Where are the electrons of W⁷⁺?

The tungsten ion W⁷⁺ has 67 electrons and a fixed nucleus, with H = Σᵢ(−½∇ᵢ² − 74/rᵢ) + W (continuum, nonrelativistic, atomic units), where W sums 1/rᵢⱼ over 2211 pairs. Let n count the electrons within R of the nucleus. Bound ⟨n⟩ in an exact ground state, of energy E, for R = 0.027, 0.096, 0.27, 0.53 and 1.6 bohr.

Bounds are rounded outwards (lower ones down, upper ones up). The gap and percentages come from the printed numbers.

The Hartree–Fock determinant [Kr] 4d¹⁰ 4f¹⁴ 5s² 5p⁵ ²P° gives E ≤ −15275. So for any number t, a lower bound L on H + tn gives, in the ground state, t⟨n⟩ ≥ L − E ≥ L + 15275. Smearing the 67 electrons to Gaussians of width s lowers their repulsion, and their difference from a screening charge (charges q shaped like exp(−r²/a²)) has a positive Coulomb energy. Dropping that square gives Onsager's inequality W ≥ Σᵢu(rᵢ) − D, with u(r) = maxₛ[Σq erf(r/√(a² + s²))/r − 1/(√(2π)s)] and D = ΣΣqq′/√(π(a² + a′²)). That leaves independent electrons, whose lowest levels we add up. At t = 0, (q, a) = (3.5, 0.028), (13.7, 0.1), (27.8, 0.31), (21.5, 0.7) gives D ≤ 5846.63 (the unrounded sum of self-energies near 175, 749, 995, 263 and cross terms near 521, 353, 121, 1319, 470, 881). At a few radii, with one term for each Gaussian and the smeared electron's self-energy last, adding the terms as rounded:

r | best s | u(r) | screened charge 74 − ru
0.01 | 0.015 | 120 + 152 + 101 + 35 − 27 = 381 | 70.2
0.03 | 0.019 | 92 + 148 + 101 + 35 − 21 = 355 | 63.4
0.1 | 0.039 | 34.9 + 111.3 + 97.1 + 34.4 − 10.2 = 267.5 | 47.3
0.3 | 0.093 | 11.7 + 45.6 + 75.1 + 32.4 − 4.3 = 160.5 | 25.9
1 | 0.32 | 3.50 + 13.70 + 27.76 + 20.08 − 1.25 = 63.79 | 10.2
3 | 1.3 | 1.17 + 4.56 + 9.25 + 7.14 − 0.31 = 21.81 | 8.6

Lower bounds on the filled levels of −½∇² − 74/r + u are 1s² −2370.39, 2s² −396.65, 2p⁶ −381.77, 3s² −95.01, 3p⁶ −87.85, 3d¹⁰ −74.13, 4s² −22.85, 4p⁶ −19.77, 4d¹⁰ −14.05, 5s² −6.60, 4f¹⁴ −6.48, 5p⁵ −5.61, so E ≥ −9719.91 − 5846.63 ≥ −15567. That gap, 292 or 1.9% of the upper bound's size, gets divided by t, so t can't be small, while a large t distorts the atom.

The term tn is a barrier of radius R for t > 0, which bounds the count from below, and a well for t < 0, which bounds it from above. The screening is refitted each time. The table has the best t tried from a round series, and, if that gives information, a smaller and a larger one.

R | t | L | count
0.027 | 700 | −14269 | ≥ 1.4
0.027 | 1500 | −12998 | ≥ 1.5
0.027 | 3000 | −11421 | ≥ 1.2
0.027 | −500 | −16603 | ≤ 2.7
0.027 | −1000 | −17744 | ≤ 2.5
0.027 | −2000 | −20461 | ≤ 2.6
0.096 | 150 | −14150 | ≥ 7.5
0.096 | 300 | −12937 | ≥ 7.7
0.096 | 700 | −10986 | ≥ 6.1
0.096 | −100 | −16627 | ≤ 13.6
0.096 | −200 | −17801 | ≤ 12.7
0.096 | −500 | −22139 | ≤ 13.8
0.27 | 30 | −14746 | ≥ 17.6
0.27 | 70 | −13738 | ≥ 21.9
0.27 | 150 | −12249 | ≥ 20.1
0.27 | −30 | −16452 | ≤ 39.3
0.27 | −70 | −17786 | ≤ 35.9
0.27 | −150 | −21005 | ≤ 38.2
0.53 | 20 | −14714 | ≥ 28.0
0.53 | 50 | −13705 | ≥ 31.4
0.53 | 100 | −12243 | ≥ 30.3
0.53 | −20 | −16590 | ≤ 65.8
0.53 | −50 | −18276 | ≤ 60.1
0.53 | −100 | −21462 | ≤ 61.9
1.6 | 15 | −14672 | ≥ 40.2
1.6 | 30 | −13948 | ≥ 44.2
1.6 | 70 | −12509 | ≥ 39.5
1.6 | −700 | −62460 | ≤ 67.5 (no information)

For the barrier of height 300 and radius 0.096, (q, a) = (3, 0.027), (14.5, 0.13), (30.2, 0.34), (18.9, 0.79) gives D ≤ 5271.63 and, per electron, the lower bounds 1s² −2118.42, 2s² −264.73, 2p⁶ −216.43, 3s² −72.05, 3d¹⁰ −66.93, 3p⁶ −62.10, 4s² −18.41, 4p⁶ −15.32, 4d¹⁰ −12.86, 4f¹⁴ −8.61, 5s² −5.78, 5p⁵ −4.85, so H + tn ≥ −7664.57 − 5271.63 ≥ −12937. Hence ⟨n⟩ ≥ (−12937 + 15275)/300 ≥ 7.7. Keeping the screening of t = 0 would give only 7.5.

For the well of depth 200 and radius 0.096, (q, a) = (3.2, 0.026), (16.2, 0.09), (26.7, 0.31), (20.4, 0.73) gives D ≤ 6294.38 and, per electron, the lower bounds 1s² −2536.63, 2p⁶ −524.92, 2s² −519.26, 3s² −103.81, 3d¹⁰ −96.69, 3p⁶ −95.72, 4s² −24.94, 4p⁶ −21.75, 4d¹⁰ −18.74, 5s² −7.12, 5p⁶ −6.06, 4f¹³ −5.99, so H + tn ≥ −11506.39 − 6294.38 ≥ −17801. Hence ⟨n⟩ ≤ (−17801 + 15275)/(−200) ≤ 12.7. Keeping the screening of t = 0 would give only 12.9.

Taking the best rows, and that the count lies between 0 and 67:

R | subshells with ⟨r⟩ < R | determinant's count | certified count | enclosed charge 74 − ⟨n⟩
0.027 | 1s | 2.0 | 1.5 to 2.5 | 71.5 to 72.5
0.096 | 1s 2s 2p | 10.0 | 7.7 to 12.7 | 61.3 to 66.3
0.27 | 1s 2s 2p 3s 3p 3d | 27.9 | 21.9 to 35.9 | 38.1 to 52.1
0.53 | 1s 2s 2p 3s 3p 3d 4s 4p 4d | 46.2 | 31.4 to 60.1 | 13.9 to 42.6
1.6 | 1s 2s 2p 3s 3p 3d 4s 4p 4d 4f 5s 5p | 65.9 | 44.2 to 67.0 | 7.0 to 29.8

The intervals span 50%, 50%, 50%, 62% and 35% of the determinant's counts. On average at most 22.8 electrons lie beyond 1.6 bohr.